Quantum bond vibrations in a C₂₀H₁₄ skeleton with one five-membered ring, one six-membered ring, one seven-membered ring and one eight-membered ring

In a Su–Schrieffer–Heeger model without Coulomb terms, 20 π electrons in all, each of spin ½, move on 20 carbon atoms, bonded along 1–2–3–4–5–6–7–8–9–10–11–12–13–14–1, 3–12, 5–11, 7–20–19–18–17–16–15–8. The one-electron matrix h has −t on each of the 23 bonds, and each t is the coordinate of its own untruncated oscillator, with the potential (t − 1)²/κ and the quantum ω. In units of an unstrained bond's hopping, κ = 0.4 and ω = 0.1. Enclose the ground energy E, counted from the free oscillators' zero-point energy.

Bounds are rounded outwards (lower ones down, upper ones up), and both terms of a bond's energy are rounded so as to lower it. The tables' gaps come from the printed numbers.

At t = 1, det(x + h) = x²⁰ − 23x¹⁸ + 221x¹⁶ − 2x¹⁵ − 1158x¹⁴ + 26x¹³ + 3622x¹² − 130x¹¹ − 6950x¹⁰ + 322x⁹ + 8076x⁸ − 422x⁷ − 5373x⁶ + 292x⁵ + 1798x⁴ − 106x³ − 219x² + 20x + 4. The occupied Hückel levels are −2.487, −2.181, −1.771, −1.602, −1.524, −1.326, −1.069, −0.930, −0.365, −0.238, which give −26.986. A Lewis structure that doubles 1–14, 2–3, 4–5, 6–7, 8–9, 10–11, 12–13, 15–16, 17–18, 19–20, at t = 1.4, gives E ≤ −10·2.4 = −24.

At any geometry the electrons' energy is at least −tr|X|, with X = h − μ, and tr|X| ≤ tr(A + XA⁻¹X)/2 for every matrix A > 0. That is quadratic in the t's, so H lies above a set of softened harmonic oscillators. For μ = 0 and a diagonal A, each atom adds −A/2. A bond gains −ct², with c the mean of 1/A on its two atoms, and its ground energy is −c/(1 − κc) + (ω/2)(√(1 − κc) − 1).
A = 1.9, as in McClelland's bound, gives E ≥ −20·0.95 − 23(0.6667 + 0.0056) = −34.4629. Better, take A = 1.8 on the 14 atoms with two bonds and 2.2 on the six atoms with three bonds:
nine bonds of type 2–2: c = 5/9, 1 − κc = 7/9, energy −0.7143 − 0.006
ten bonds of type 2–3: c = 50/99, 1 − κc = 79/99, energy −0.633 − 0.0054
four bonds of type 3–3: c = 5/11, 1 − κc = 9/11, energy −0.5556 − 0.0048
So E ≥ −(14·1.8 + 6·2.2)/2 − 9·0.7203 − 10·0.6384 − 4·0.5604 = −34.3083.

From above, relaxing the bonds to t = 1 + κp, with p the bond order, moves the levels to −3.03, −2.67, −2.21, −2.00, −1.89, −1.66, −1.33, −1.14, −0.47, −0.38, at an elastic cost of 3.320. From the unrounded levels, that determinant gives E ≤ −30.278, and mixing in states with one phonon and one electron–hole pair gives E ≤ −30.331 (40 ms). The unrounded levels' HOMO–LUMO gap goes from 0.340 to 0.598. The tables give upper minus lower bound relative to the upper bound's gain over Hückel, here 3.345. The choice A = |X|, with μ at the Fermi level, makes the inequality exact at one geometry. At the relaxed one its diagonal is 1.67, 1.61, 1.95, 1.47, 1.93, 1.52, 1.90, 1.87, 1.58, 1.59, 1.84, 1.90, 1.63, 1.66, 1.55, 1.60, 1.58, 1.58, 1.61, 1.54. The first two rows are worked above, and each later bound is a separate certificate with a full matrix A.
A | E ≥ | gap
a number | −34.4629 | 124%
by number of bonds | −34.3083 | 119%
|X| with every t ≈ 1.23 | −30.925 | 18%
|X| at the relaxed geometry | −30.533 | 6.0%
optimized (40 ms) | −30.524 | 5.8%

At the relaxed geometry the comparison potential touches the true one and is convex, so for classical nuclei that geometry is the global minimum (to 10⁻⁶ in energy). The optimized A leaves frequencies of 0.61 to 0.90 times ω. Against the determinant it loses 0.246, 2.9% of that in the potential's minimum and 97.1% in zero-point energy, while the phonon admixture gains 0.053. Uncertified:
bonds | Hückel p | relaxed t | mean t in the lower bound
1–2 | 0.70 | 1.28 | 1.28
1–14 | 0.63 | 1.25 | 1.24
2–3 | 0.58 | 1.23 | 1.23
3–4 | 0.52 | 1.20 | 1.21
3–12 | 0.52 | 1.21 | 1.21
4–5 | 0.66 | 1.27 | 1.26
5–6 | 0.51 | 1.20 | 1.20
5–11 | 0.43 | 1.16 | 1.16
6–7 | 0.69 | 1.29 | 1.28
7–8 | 0.44 | 1.18 | 1.17
7–20 | 0.44 | 1.16 | 1.17
8–9, 10–11 | 0.64 | 1.27 | 1.26
8–15 | 0.47 | 1.17 | 1.18
9–10 | 0.62 | 1.24 | 1.24
11–12 | 0.46 | 1.18 | 1.18
12–13 | 0.60 | 1.24 | 1.24
13–14 | 0.69 | 1.28 | 1.28
15–16 | 0.75 | 1.32 | 1.30
16–17 | 0.52 | 1.18 | 1.20
17–18 | 0.74 | 1.32 | 1.30
18–19 | 0.51 | 1.18 | 1.19
19–20 | 0.76 | 1.33 | 1.31

one change | range of relaxed t | E ≥, relaxed A | E ≥, optimized A | E ≤ | gap
ω = 0.03 | as above | −30.355 | −30.354 | −30.295 | 1.8%
ω = 0.3 | as above | −31.040 | −30.977 | −30.419 | 16%
ω = 0.5 | as above | −31.548 | −31.395 | −30.492 | 26%
ω = 1 | as above | −32.818 | −32.349 | −30.633 | 47%
κ = 0.1 | 1.04 to 1.08 | −27.879 | −27.878 | −27.820 | 7.0%
κ = 0.2 | 1.08 to 1.16 | −28.766 | −28.763 | −28.655 | 6.5%
κ = 0.3 | 1.12 to 1.24 | −29.651 | −29.644 | −29.492 | 6.1%
κ = 1.2 | 1.39 to 2.06 | −37.586 | −37.566 | −37.141 | 4.2%
κ = 1.5 | 1.45 to 2.35 | unstable | −40.236 | −39.750 | 3.8%